Combining N-representability conditions on a budget: two C–C σ bonds and one unpaired electron of the radical C[CH]CC with its C3–C4 bond stretched to 2.05 Å

The radical C₄H₉ (SMILES C[CH]CC, with its heavy atoms numbered from the left), with its C3–C4 bond stretched from 1.54 to 2.05 Å. Bond lengths in Å: C1–C2 1.48. We keep 5 electrons in 5 localized ROHF/6-31G orbitals of the doublet, and freeze the other 28. Filled in the mean field: 1 = σ(C1–C2), 2 = σ(C3–C4). Half filled: 3 = p(C2). Empty: 4 = σ*(C3–C4), 5 = σ*(C1–C2).

H = Σ h_pq E_pq + ½ Σ (pq|rs)(E_pq E_rs − δ_qr E_ps), where E_pq = a_p†a_q + b_p†b_q, and a and b annihilate up and down electrons. Our bounds are for this finite model, defined by these rounded integrals, with h_pq = h_qp, (pq|rs) = (qp|rs) = (rs|pq) and all others zero. Repulsion integrals under 4 were replaced by their mean field. All energies are in millihartree.
h11 = −2311, h22 = −1650, h33 = −1682, h44 = −1250, h55 = −1307, h12 = 10, h13 = −2, h15 = 151, h23 = −118, h24 = −100, h25 = −7, h34 = 67, h35 = 4, h45 = −1
(11|11) = 702, (11|22) = 218, (11|33) = 445, (11|44) = 230, (11|55) = 640, (22|22) = 502, (22|33) = 268, (22|44) = 491, (22|55) = 219, (33|33) = 494, (33|44) = 279, (33|55) = 443, (44|44) = 518, (44|55) = 231, (55|55) = 633
(13|13) = 34, (15|15) = 151, (23|23) = 32, (24|24) = 142, (34|34) = 35, (35|35) = 26
(11|13) = 5, (11|14) = 4, (11|15) = −10, (11|23) = 56, (11|24) = 24, (11|25) = 4, (11|34) = −67, (11|35) = 7, (22|13) = 4, (22|14) = −4, (22|15) = −29, (22|23) = −46, (22|24) = 17, (22|34) = 45, (22|35) = −6, (33|12) = −4, (33|13) = −10, (33|14) = 4, (33|15) = −98, (33|23) = 58, (33|24) = 19, (33|34) = −64, (44|15) = −34, (44|23) = −39, (44|24) = 30, (44|34) = 43, (44|35) = −5, (55|13) = 6, (55|15) = −7, (55|23) = 55, (55|24) = 25, (55|34) = −67, (55|35) = 4
(12|13) = 6, (12|35) = −4, (13|14) = −9, (13|15) = 6, (13|23) = −4, (13|25) = −4, (13|35) = −27, (13|45) = 8, (14|35) = 8, (15|23) = −17, (15|24) = −6, (15|34) = 22, (15|35) = 6, (23|24) = 33, (23|34) = −30, (24|34) = −30, (25|35) = 4, (35|45) = −8

What is the best lower bound on the energy E of the lowest doublet that we can find, if the conditions that we add to P, Q and G may cost 800 in all? The variational 2-RDM (two-electron reduced density matrix) lower bound, or bootstrap, is a semidefinite program. Its unknowns are the one- and two-body moments (expectation values), and it minimizes ⟨H⟩ under conditions that the true state meets. The moments that it finds, the minimizer, need not be those of any state. They can be taken real, and averaged over spin rotations. For an open shell, averaging over rotations makes the program smaller but the bound weaker. We start with the sum rules ⟨N⟩ = 5, ⟨E_pq N⟩ = 5⟨E_pq⟩ and ⟨S²⟩ = ¾, and with ⟨O†O⟩ ≥ 0 for every O that removes two electrons (the P condition), adds two (Q) or moves one (G).

For orbital 1, say, α1 = a1†a1, β1 = b1†b1, α1′ = 1 − α1, n1 = E11, m1 = 2 − n1, S1 is its spin, and z1 and s1 project on zero and single occupation. A configuration lists the number of electrons in each orbital. The upper bound comes from a trial state, here the lowest doublet eigenvector, at −6212.702. Its main configurations, with their weights rounded down, are 22100 94.7%, 20120 2.5%, 21110 1.3%, 02102 0.56%, 20210 0.22%, 21020 0.17%. Numbers are computed in floating point unless they are called proved. Proved bounds are rounded outwards. Unproved energies and gains can be off by 1 in their last digit, as we round them so that they add up. Working uses the printed numbers, an expectation value given without working uses the unrounded moments, and a 0 may be a small number rounded.

P, Q and G give −6216.364, which leaves a gap of 3.662. We show a few of the moments, rounded, in units of 10⁻⁴. We mostly pick ones that differ a lot from the trial state's, or that a test below depends on.
moment | meaning | trial state | minimizer
z1 | σ(C1–C2) empty | 60 | 81
m1m2 | holes in σ(C1–C2) times holes in σ(C3–C4) | 12 | 172
m1n5 | holes in σ(C1–C2) times electrons in σ*(C1–C2) | 259 | 323
m2n5 | holes in σ(C3–C4) times electrons in σ*(C1–C2) | 12 | 165
S1·S3 | spin correlation of σ(C1–C2) and p(C2) | −7 | −13
E42² | a pair from σ(C3–C4) to σ*(C3–C4) | −3157 | −3335
E31E53 | electrons from σ(C1–C2) to p(C2) and from p(C2) to σ*(C1–C2) | 501 | 803
Against the trial state, the minimizer changes the terms of H that move no electrons by +4.91. Among the others, it saves most on moving a pair from σ(C3–C4) to σ*(C3–C4) (−2.52), then an electron from σ(C1–C2) to σ*(C1–C2) (−1.86), then two electrons from σ(C1–C2) and p(C2) to σ*(C3–C4) and σ*(C1–C2) (−1.09).

Erdahl's T1 condition is ⟨O†O + OO†⟩ ≥ 0 for any sum O of products of three annihilators. The three-body terms cancel. T2 is like T1, but for products of a creator followed by two annihilators. The negative eigenvalues of the whole T1 matrix, over spin orbitals, add up to −742 in those units, with most weight on products of the orbitals 234 (23%), 135 (13%), 145 (10%) and 125 (9%). Those of T2 add up to −3085, led by 4†34 (6%), 3†15 (6%), 2†23 (6%) and 2†14 (5%).

To find the numbered tests, we scan thousands of simple inequalities at the minimizer, and pick a few that it breaks, favouring short ones with a large estimated gain.

(1) This tests the amplitude for moving an electron from σ(C1–C2) to σ*(C1–C2) with the T1 operators u = a1b3a5, v = a1b1a3 and w = a3a5b5, writing (u,v) for ⟨u†v + vu†⟩.
(u,u) = ⟨α1β3α5 + α1′β3′α5′⟩ = ⟨α1′ − α1′β3 − α1′α5 + β3α5⟩ = 82 − 38 − 81 + 46 = 9
(v,v) = ⟨α1β1α3 + α1′β1′α3′⟩ = ⟨α3 + α1′β1′ − α1′α3 − β1′α3⟩ = 5001 + 81 − 47 − 38 = 4997
(w,w) = ⟨α3α5β5 + α3′α5′β5′⟩ = ⟨1 − α3 − α5 − β5 + α3α5 + α3β5 + α5β5⟩ = 10000 − 5001 − 81 − 81 + 39 + 46 + 80 = 5002
(u,v) = ⟨a5†b3†b1a3⟩ = 277
(u,w) = ⟨−a3†b5†b3a1⟩ = −277
(v,w) = ⟨a5†b5†b1a1⟩ = −804
For O = 20u − v + w, (O,O) = 400(9) + 4997 + 5002 − 40(277) + 40(−277) − 2(−804) = −6953, which is impossible. The trial state gives 1965.

(2) X = β1′ + α3 − α1′ takes integer values, so X(X − 1) ≥ 0.
⟨½X(X − 1)⟩ = ⟨α1′ − α1′β1′ − α1′α3 + β1′α3⟩ = 82 − 81 − 47 + 38 = −8, which is impossible. The trial state gives 5.7.

(3) W = 2 S1·S3 − S1·S4 vanishes unless σ(C1–C2) has an unpaired electron. If only orbital 3 has one too, W ≥ −3/2, and if only 4 has, W ≥ −¼. If both have, W is ¼ in the quartet and −¼ ± ½√7 in the doublets. So, rounding down, W ≥ −(13/8) s1.
⟨(13/8) s1 + 2 S1·S3 − S1·S4⟩ = (13/8)(1) + 2(−13) − 6 ≈ −30, which is impossible. The trial state gives 19.2.

(4) X = α1′ + β3 − α5 takes integer values, so X(X − 1) ≥ 0.
⟨½X(X − 1)⟩ = ⟨α5 + α1′β3 − α1′α5 − β3α5⟩ = 81 + 38 − 81 − 46 = −8, which is impossible. The trial state gives 0.9.

Braces limit O to some orbitals. Three sets in braces give the orbitals for each of O's three factors. Doublet or quartet limits O to that spin. We can ask that a few orbitals have a positive reduced density matrix, with only the electron numbers and spins that the other orbitals can complete. Its higher moments are new unknowns, shared with any other condition on those orbitals.
A condition's cost is its number of Lagrange multipliers: one for an equation or inequality, and r(r + 1)/2 for each spin block with r rows, which makes 1000 for P, Q and G. Its least eigenvalue is that of its matrix at the current minimizer, in the moments' units, with a row for each distinct product of operators. Its gain is the rise in the bound when we add it and solve again. A density matrix has a row for each allowed state. Higher moments are chosen to make the least eigenvalue as large as possible, even where kept conditions share them.
These are the candidates, each tried on its own. Some come from the tests. The others are of types drawn at random, with any orbitals picked from many choices for a large estimated gain, at this minimizer or at the one with another candidate added.
condition | cost | least eigenvalue | gain
(a) density matrix of {1,3} | 15 | −2.0 | 0.027
(b) (3) for every choice of orbitals | 60 | – | 0.081
(c) density matrix of {2,3,4} | 103 | −6.7 | 0.842
(d) T1 on {1,3,4,5} | 220 | −38 | 1.719
(e) T1 on {1,2,3,5} | 220 | −30 | 1.358
(f) quartet T2 on {1,3,4,5} | 300 | −24 | 0.991
(g) density matrices of {1,2,4}, {1,3,4} and {1,3,5} | 309 | −2.8 | 1.621
(h) quartet T2 on {2,3,4}†{1,2,3}{2,3,4,5} | 378 | −30 | 0.455

Do the gains add? We try some pairs.
conditions | cost | sum of their gains | gain together
(a) and (g) | 324 | 1.648 | 1.621
(b) and (d) | 280 | 1.800 | 1.789
(c) and (d) | 323 | 2.561 | 2.950
(c) and (g) | 412 | 2.463 | 2.705
(c) and (h) | 481 | 1.297 | 1.046
(d) and (e) | 440 | 3.077 | 2.232
(d) and (f) | 520 | 2.710 | 2.065
(d) and (g) | 529 | 3.340 | 2.053
(d) and (h) | 598 | 2.174 | 2.356
(e) and (f) | 520 | 2.349 | 2.005
(e) and (g) | 529 | 2.979 | 1.966
(f) and (h) | 678 | 1.446 | 1.530
Of these pairs, (d) and (g) overlap most, by 1.287. (c) and (d) help each other most, by 0.389.

These are all the combinations that fit the budget and leave no room for another candidate.
conditions | cost | sum of their gains | gain together
(a), (b), (c), (d) and (e) | 618 | 4.027 | 3.129
(a), (b), (c), (d) and (f) | 698 | 3.660 | 3.020
(a), (b), (c), (d) and (g) | 707 | 4.290 | 3.063
(a), (b), (c), (d) and (h) | 776 | 3.124 | 3.049
(a), (b), (c), (e) and (f) | 698 | 3.299 | 2.920
(a), (b), (c), (e) and (g) | 707 | 3.929 | 2.982
(a), (b), (c), (e) and (h) | 776 | 2.763 | 2.787
(a), (b), (c), (f) and (g) | 787 | 3.562 | 2.881
(a), (b), (f) and (h) | 753 | 1.554 | 1.532
(a), (b), (g) and (h) | 762 | 2.184 | 1.968
(a), (c), (f) and (h) | 796 | 2.315 | 2.152
(a), (d), (e) and (f) | 755 | 4.095 | 2.280
(a), (d), (e) and (g) | 764 | 4.725 | 2.270
(b), (d), (e) and (f) | 800 | 4.149 | 2.280
(c), (g) and (h) | 790 | 2.918 | 2.772
We keep (a), (b), (c), (d) and (e). Adding up the separate gains would have chosen (a), (d), (e) and (g), and lost 0.859.

The gap is now 0.533. What is still wrong with the minimizer?
moment | meaning | trial state | minimizer
m1m2 | holes in σ(C1–C2) times holes in σ(C3–C4) | 12 | 133
m2n5 | holes in σ(C3–C4) times electrons in σ*(C1–C2) | 12 | 133
E31n4 | an electron from σ(C1–C2) to p(C2), times electrons in σ*(C3–C4) | 7 | 87
E41E34 | electrons from σ(C1–C2) to σ*(C3–C4) and from σ*(C3–C4) to p(C2) | −5 | −91
E41E53 | electrons from σ(C1–C2) to σ*(C3–C4) and from p(C2) to σ*(C1–C2) | −10 | −97
Against the trial state, the minimizer changes the terms of H that move no electrons by +0.76. Among the others, it saves most on moving two electrons from σ(C1–C2) and p(C2) to σ*(C3–C4) and σ*(C1–C2) (−0.49), then two electrons from σ(C1–C2) and σ(C3–C4) to p(C2) and σ*(C1–C2) (−0.24).

The negative eigenvalues of T1 add up to −157, led by 234 (23%), 334 (14%), 124 (10%) and 125 (9%). Those of T2 add up to −640, led by 4†34 (8%), 3†24 (7%), 4†24 (5%) and 4†15 (5%).

(5) This tests the amplitude for moving two electrons from p(C2) to σ(C3–C4) and σ*(C3–C4) with the T1 operators u = a3b3a4, v = a2a4b4 and w = a1b3a4.
(u,u) = ⟨α3β3α4 + α3′β3′α4′⟩ = ⟨1 − α3 − β3 − α4 + α3β3 + α3α4 + β3α4⟩ = 10000 − 5004 − 5004 − 363 + 33 + 152 + 202 = 16
(v,v) = ⟨α2α4β4 + α2′α4′β4′⟩ = ⟨α2′ − α2′α4 − α2′β4 + α4β4⟩ = 367 − 306 − 328 + 280 = 13
(w,w) = ⟨α1β3α4 + α1′β3′α4′⟩ = ⟨α1′ − α1′β3 − α1′α4 + β3α4⟩ = 74 − 34 − 32 + 202 = 210
(u,v) = ⟨−a2†b4†b3a3⟩ = −14
(u,w) = ⟨−a3†a1 + a3†a1β3 + a3†a1α4⟩ = −(−2) + (−1) + 30 = 31
(v,w) = ⟨−a2†b4†b3a1⟩ = 3
For O = 9u + 8v − w, (O,O) = 81(16) + 64(13) + 210 + 144(−14) − 18(31) − 16(3) = −284, which is impossible. The trial state gives 492.

T2′ extends T2 by letting each of its two squares add its own single annihilators, on any of the same orbitals, to O.
Leaving out each addition in turn would lose 0.000, 0.000, 0.897, 0.439 and 0.179. So (3) for every choice of orbitals, for one, could now be dropped. For comparison, P, Q and G would leave 0.238 with all of T1 at a cost of 875, or 0.023 with all of T2′ at a cost of 10455.

For the member of the multiplet with Sz = S, which S₊ annihilates, instead of the average over rotations, P, Q and G alone would cost 2795 and leave an energy gap of 0.735.

For the conditions that we kept, the Lagrange multipliers write H as a constant plus terms with nonnegative expectation values (a sum-of-squares certificate, too long to print). Rounding them and the trial state, checking in exact arithmetic and rounding the result outwards proves −6213.236 ≤ E ≤ −6212.701.
Evaluating the certificate in the trial state shows where the remaining gap is, rounded so as to add up: 0.008 in P, 0.028 in Q, 0.242 in G, 0.049 in the density matrix of {2,3,4}, 0.098 in T1 on {1,3,4,5} and 0.108 in T1 on {1,2,3,5}. The other conditions have under 0.001 each.